Which of P, Q, G, T1 and T2 are needed: the valence electrons of GaB⁺ at 2.18 Å

GaB⁺, with its nuclei 2.18 Å apart along z. We keep 5 electrons in 8 atom-centred combinations of ROHF/def2-TZVP orbitals of the doublet, and freeze the other 30. They are 1 = s(Ga), 2 = p(Ga→B), 3 = s(B), 4 = px(B), 5 = py(Ga), 6 = px(Ga), 7 = pz(B), 8 = py(B).

H = Σ h_pq E_pq + ½ Σ (pq|rs)(E_pq E_rs − δ_qr E_ps), where E_pq = a_p†a_q + b_p†b_q, and a and b annihilate up and down electrons. Our bounds are for this finite model, defined by these rounded integrals, with h_pq = h_qp, (pq|rs) = (qp|rs) = (rs|pq) and all others zero. Repulsion integrals under 4 were replaced by their mean field. All energies are in millihartree.
h11 = −1746, h22 = −1432, h33 = −2046, h44 = −1805, h55 = −1394, h66 = −1407, h77 = −1826, h88 = −1793, h12 = −155, h13 = −47, h17 = 96, h23 = −214, h27 = 169, h37 = 123, h46 = −57, h58 = −44
(11|11) = 397, (11|22) = 342, (11|33) = 229, (11|44) = 219, (11|55) = 336, (11|66) = 337, (11|77) = 218, (11|88) = 212, (22|22) = 329, (22|33) = 239, (22|44) = 227, (22|55) = 291, (22|66) = 292, (22|77) = 229, (22|88) = 221, (33|33) = 507, (33|44) = 476, (33|55) = 211, (33|66) = 214, (33|77) = 490, (33|88) = 479, (44|44) = 484, (44|55) = 202, (44|66) = 211, (44|77) = 449, (44|88) = 437, (55|55) = 322, (55|66) = 285, (55|77) = 199, (55|88) = 202, (66|66) = 324, (66|77) = 203, (66|88) = 201, (77|77) = 523, (77|88) = 454, (88|88) = 492
(12|12) = 65, (15|15) = 72, (16|16) = 72, (17|17) = 5, (23|23) = 8, (24|24) = 6, (25|25) = 20, (26|26) = 21, (27|27) = 10, (28|28) = 4, (34|34) = 100, (37|37) = 98, (38|38) = 100, (46|46) = 4, (47|47) = 26, (48|48) = 25, (56|56) = 19, (78|78) = 26
(11|13) = −5, (11|17) = −13, (11|23) = −13, (11|27) = −18, (11|37) = −40, (22|12) = 5, (22|17) = −13, (22|23) = −8, (22|27) = −20, (22|37) = −44, (33|12) = 53, (33|13) = −12, (33|17) = 19, (33|23) = 27, (33|27) = −5, (33|37) = −34, (33|58) = −5, (44|12) = 50, (44|13) = −11, (44|17) = 17, (44|23) = 26, (44|27) = −5, (44|37) = −21, (44|58) = −4, (55|12) = 8, (55|13) = −5, (55|17) = −10, (55|23) = −8, (55|27) = −15, (55|37) = −32, (66|12) = 11, (66|13) = −6, (66|17) = −10, (66|23) = −8, (66|27) = −16, (66|37) = −33, (77|12) = 55, (77|13) = −7, (77|17) = 24, (77|23) = 30, (77|37) = −5, (77|58) = −5, (88|12) = 49, (88|13) = −11, (88|17) = 19, (88|23) = 26, (88|37) = −14, (88|58) = −5
(12|13) = −8, (12|23) = 15, (12|27) = −14, (12|37) = −15, (12|46) = 9, (12|58) = 5, (13|37) = 8, (15|25) = 6, (15|28) = 8, (15|38) = 13, (15|57) = −5, (15|78) = −4, (16|24) = 12, (16|26) = 8, (16|34) = 13, (16|47) = −5, (16|67) = −5, (17|27) = 5, (17|37) = 9, (24|26) = 5, (24|34) = 13, (25|28) = 4, (25|38) = 10, (25|78) = −4, (26|34) = 11, (26|47) = −5, (27|37) = 21, (27|46) = −4, (28|38) = 11, (34|67) = −8, (37|46) = −7, (37|58) = −5, (38|57) = −6

We want the energy E of the lowest doublet to within 4. In which order should the standard conditions be added, and which make others redundant? The variational 2-RDM (two-electron reduced density matrix) lower bound, or bootstrap, is a semidefinite program. Its unknowns are the one- and two-body moments (expectation values), and it minimizes ⟨H⟩ under conditions that the true state meets. The moments that it finds, the minimizer, need not be those of any state. They can be taken real, and averaged over spin rotations and the changes of orbitals' signs that leave H unchanged. For an open shell, averaging over rotations makes the program smaller but the bound weaker. They obey the sum rules ⟨N⟩ = 5, ⟨E_pq N⟩ = 5⟨E_pq⟩ and ⟨S²⟩ = ¾. The usual conditions are ⟨O†O⟩ ≥ 0 for every O that removes two electrons (the P condition), adds two (Q) or moves one (G), and each splits into a singlet and a triplet block by the spin of O. We start with P alone. We leave aside doublet T2, which is by far the largest block. At each step we try several further conditions, and keep the cheapest that meets the target, or else the cheapest that gains at least half as much as the best.

For orbital 1, say, α1 = a1†a1, β1 = b1†b1, α1′ = 1 − α1, n1 = E11, m1 = 2 − n1, q1 = n1 − 1, S1 is its spin, and z1, s1 and d1 project on zero, single and double occupation. A configuration lists the number of electrons in each orbital. The upper bound comes from a trial state, here the lowest doublet eigenvector, at −6625.068. Its main configurations, with their weights rounded down, are 20210000 37.4%, 21110000 16.1%, 10210010 8.2%, 11110010 8.0%, 20200100 7.9%, 10200110 6.2%. Numbers are computed in floating point unless they are called proved. Proved bounds are rounded outwards. Unproved energies and gains can be off by 1 in their last digit, as we round them so that they add up. Working uses the printed numbers, an expectation value given without working uses the unrounded moments, and a 0 may be a small number rounded.

Step 1. P alone gives −7550.648, which leaves a gap of 925.580. We show a few of the moments, rounded, in units of 10⁻³. We mostly pick ones that differ a lot from the trial state's, or that a test below depends on.
moment | meaning | trial state | minimizer
s3 | s(B) singly occupied | 307 | 1893
s4 | px(B) singly occupied | 786 | 3
z1 | s(Ga) empty | 38 | −1166
m1q3 | holes in s(Ga) times excess electrons in s(B) | 169 | −3491
S1·S3 | spin correlation of s(Ga) and s(B) | −18 | −1244
E23 | an electron from s(B) to p(Ga→B) | 703 | 589
E31 | an electron from s(Ga) to s(B) | 47 | 512
Against the trial state, the minimizer changes the terms of H that move no electrons by −804.25. Among the others, it saves most on moving an electron from s(Ga) to s(B) (−78.79), then an electron from s(B) to p(Ga→B) (−35.87), then two electrons from s(Ga) and s(B) to p(Ga→B) and pz(B) (−34.13).

To find the numbered tests, we scan thousands of simple inequalities at the minimizer, and pick a few that it breaks, favouring short ones with a large estimated gain.

(1) X = α1′ + β1′ + α3 takes integer values, so X(X − 1) ≥ 0.
⟨½X(X − 1)⟩ = ⟨α1′β1′ + α1′α3 + β1′α3⟩ = −1166 + (−521) + (−1350) = −3037, which is impossible. The trial state gives 302.

Erdahl's T1 condition is ⟨O†O + OO†⟩ ≥ 0 for any sum O of products of three annihilators. The three-body terms cancel. T2 is like T1, but for products of a creator followed by two annihilators. Doublet or quartet limits O to that spin.
A condition's cost is its number of Lagrange multipliers: one for an equation or inequality, and r(r + 1)/2 for each spin block with r rows, which makes 6304 for P, Q and G. Its least eigenvalue is that of its matrix at the current minimizer, in the moments' units, with a row for each distinct product of operators. Its gain is the rise in the bound when we add it and solve again.
condition | cost | least eigenvalue | gain
singlet Q | 666 | −1393 | 569.111
triplet Q | 406 | −475 | 290.238
singlet G | 2080 | −3334 | 833.271
triplet G | 2080 | −1883 | 637.702
doublet T1 | 14196 | −1425 | 815.735
quartet T1 | 1596 | −495 | 351.898
quartet T2 | 25200 | −1889 | 745.343
We keep singlet Q, and the gap falls to 356.469.

Step 2.
moment | meaning | trial state | minimizer
m1 | holes in s(Ga) | 359 | 606
m1n5 | holes in s(Ga) times electrons in py(Ga) | 40 | 619
m1q3 | holes in s(Ga) times excess electrons in s(B) | 169 | −1568
n5n8 | electrons in py(Ga) times electrons in py(B) | 2 | 1180
E51E83 | electrons from s(Ga) to py(Ga) and from s(B) to py(B) | −40 | −2034

(2) This tests a diagonal element of T2 on s(Ga) and s(B), with u = b3†a1b1, writing (u,v) for ⟨u†v + vu†⟩.
(u,u) = ⟨α1β1β3′ + α1′β1′β3⟩ = ⟨½ − ½ m1 − ½ q3 + z1 + ½ m1q3⟩ = 500 − ½(606) − ½(408) + 33 + ½(−1568) = −758, which is impossible. The trial state gives 164.

(3) This tests a diagonal element of T1 on s(Ga) and py(Ga), with u = a1b1a5.
(u,u) = ⟨α1β1α5 + α1′β1′α5′⟩ = ⟨½ n5 + z1 − ½ m1n5⟩ = ½(310) + 33 − ½(619) = −121.5, which is impossible. The trial state gives 28.6.

condition | cost | least eigenvalue | gain
triplet Q | 406 | −93 | 10.071
singlet G | 2080 | −850 | 296.707
triplet G | 2080 | −444 | 106.595
doublet T1 | 14196 | −338 | 246.624
quartet T1 | 1596 | −200 | 87.408
quartet T2 | 25200 | −676 | 222.119
The last addition has cut the gain of triplet Q from 290.238 to 10.071. We keep singlet G, and the gap falls to 59.762.

Step 3.
moment | meaning | trial state | minimizer
q4 | excess electrons in px(B) | −206 | −638
s3 | s(B) singly occupied | 307 | 32
s4 | px(B) singly occupied | 786 | 259
q3q4 | excess electrons in s(B) times excess electrons in px(B) | −141 | −542
E72 | an electron from p(Ga→B) to pz(B) | −48 | −189

(4) This tests the amplitude for moving an electron from s(B) to p(Ga→B) with the T1 operators u = a3a4b8, v = a2a4b8 and w = b3a4a8.
(u,u) = ⟨α3α4β8 + α3′α4′β8′⟩ = ⟨¼ − ¼ q3 − ¼ q4 + ¼ q3q4 + ¼ q3n8 + ¼ q4n8 + ⅓ S3·S4 − ⅓ S3·S8 − ⅓ S4·S8⟩ = 72
(v,v) = ⟨α2α4β8 + α2′α4′β8′⟩ = ⟨½ − ¼ n2 − ½ q4 − ¼ n8 + ¼ n2q4 + ¼ n2n8 + ¼ q4n8 + ⅓ S2·S4 − ⅓ S2·S8 − ⅓ S4·S8⟩ = 535
(w,w) = ⟨β3α4α8 + β3′α4′α8′⟩ = ⟨¼ − ¼ q3 − ¼ q4 + ¼ q3q4 + ¼ q3n8 + ¼ q4n8 − ⅓ S3·S4 − ⅓ S3·S8 + ⅓ S4·S8⟩ = 73
(u,v) = ⟨−a2†a3 + a2†a3α4 + a2†a3β8⟩ = ⟨−⅓ E23 + ⅙ E23q4 + ⅓ E23n8 − ⅙ E43E24 + ⅙ E83E28⟩ = −258
(u,w) = ⟨−a3†b8†b3a8⟩ = ⟨⅔ S3·S8⟩ = 14
(v,w) = ⟨−a2†b8†b3a8⟩ = ⟨−⅙ E23n8 − ⅓ E83E28⟩ = −5
For O = 7u + 3v − w, (O,O) = 49(72) + 9(535) + 73 + 42(−258) − 14(14) − 6(−5) = −2586, which is impossible. The trial state gives 1344.

(5) This tests a diagonal element of T2 on p(Ga→B) and s(B), with u = b3†a2a3.
(u,u) = ⟨α2α3β3′ + α2′α3′β3⟩ = ⟨½ s3 + ⅔ S2·S3⟩ = ½(32) + ⅔(−223) ≈ −133, which is impossible. The trial state gives 9.3.

condition | cost | least eigenvalue | gain
triplet Q | 406 | −23 | 2.316
triplet G | 2080 | −181 | 28.372
doublet T1 | 14196 | −72 | 22.036
quartet T1 | 1596 | −41 | 8.482
quartet T2 | 25200 | −210 | 37.169
We keep triplet G, and the gap falls to 31.390.

Step 4.
moment | meaning | trial state | minimizer
q4 | excess electrons in px(B) | −206 | −596
s4 | px(B) singly occupied | 786 | 360
z1 | s(Ga) empty | 38 | 48
E72 | an electron from p(Ga→B) to pz(B) | −48 | −176
E71n7 | an electron from s(Ga) to pz(B), times electrons in pz(B) | −78 | −114
Against the trial state, the minimizer changes the terms of H that move no electrons by −7.29. Among the others, it saves most on moving an electron from p(Ga→B) to pz(B) (−32.71), then a pair from s(B) to px(B) (−18.31).

(6) This tests the amplitude for moving an electron from s(Ga) to pz(B) with the T2 operators u = b1†a1a7, v = b7†a1a7 and w = b1†a1a3.
(u,u) = ⟨α1β1′α7 + α1′β1α7′⟩ = ⟨½ m1 − z1 + ⅔ S1·S7⟩ = ½(372) − 48 + ⅔(−196) ≈ 7.3
(v,v) = ⟨α1α7β7′ + α1′α7′β7⟩ = ⟨½ n7 − d7 + ⅔ S1·S7⟩ = ½(572) − 51 + ⅔(−196) ≈ 104
(w,w) = ⟨α1β1′α3 + α1′β1α3′⟩ = ⟨½ m1 − z1 + ⅔ S1·S3⟩ = ½(372) − 48 + ⅔(−25) ≈ 121
(u,v) = ⟨b7†b1α1′ − b7†b1α7⟩ = ⟨−½ E71n7 + ½ E71m1⟩ = −½(−114) + ½(−50) = 32
(u,w) = ⟨−a7†a3α1′ + a7†a3β1′⟩ = ⟨⅙ E73m1 − ⅓ E71E13⟩ = ⅙(−9) − ⅓(54) = −19.5
(v,w) = ⟨−a3†b7†b1a7⟩ = ⟨−⅙ E31n7 − ⅓ E71E37⟩ = −⅙(73) − ⅓(−117) ≈ 26.8
For O = 6u − 2v + w, (O,O) = 36(7.3) + 4(104) + 121 − 24(32) + 12(−19.5) − 4(26.8) ≈ −309, which is impossible. The trial state gives 290.

condition | cost | least eigenvalue | gain
triplet Q | 406 | 9.8 | 0.000
doublet T1 | 14196 | −20 | 4.277
quartet T1 | 1596 | −4.9 | 0.109
quartet T2 | 25200 | −21 | 9.295
We keep quartet T2, and the gap falls to 22.095.

Step 5.
moment | meaning | trial state | minimizer
n8 | electrons in py(B) | 44 | 231
q4 | excess electrons in px(B) | −206 | −564
s4 | px(B) singly occupied | 786 | 398
E72 | an electron from p(Ga→B) to pz(B) | −48 | −154
E43² | a pair from s(B) to px(B) | −43 | −204

condition | cost | least eigenvalue | gain
triplet Q | 406 | 12 | 0.000
doublet T1 | 14196 | −10 | 1.371
quartet T1 | 1596 | 1.3 | 0.000
We keep doublet T1, and the gap falls to 20.724.

We stop here, at our limit of five steps.

The bound falls short of the target.

T2′ extends T2 by letting each of its two squares add its own single annihilators, on any of the same orbitals, to O.
We are left with singlet P, triplet P, singlet Q, singlet G, triplet G, quartet T2 and doublet T1, which cost 45294 and leave 20.724. For comparison, P, Q and G leave 31.390, and all nine blocks leave 20.724. Adding all of T2′ to those, at a cost of 164856, would leave 4.642.

For the member of the multiplet with Sz = S, which S₊ annihilates, instead of the average over rotations, P, Q and G alone would cost 18200 and leave an energy gap of 18.493.

For the conditions that we kept, the Lagrange multipliers write H as a constant plus terms with nonnegative expectation values (a sum-of-squares certificate, too long to print). Rounding them and the trial state, checking in exact arithmetic and rounding the result outwards proves −6645.793 ≤ E ≤ −6625.068.
Evaluating the certificate in the trial state shows where the remaining gap is, rounded so as to add up: 2.185 in singlet P, 0.607 in triplet P, 0.910 in singlet Q, 8.316 in singlet G, 0.500 in triplet G, 4.535 in quartet T2 and 3.671 in doublet T1.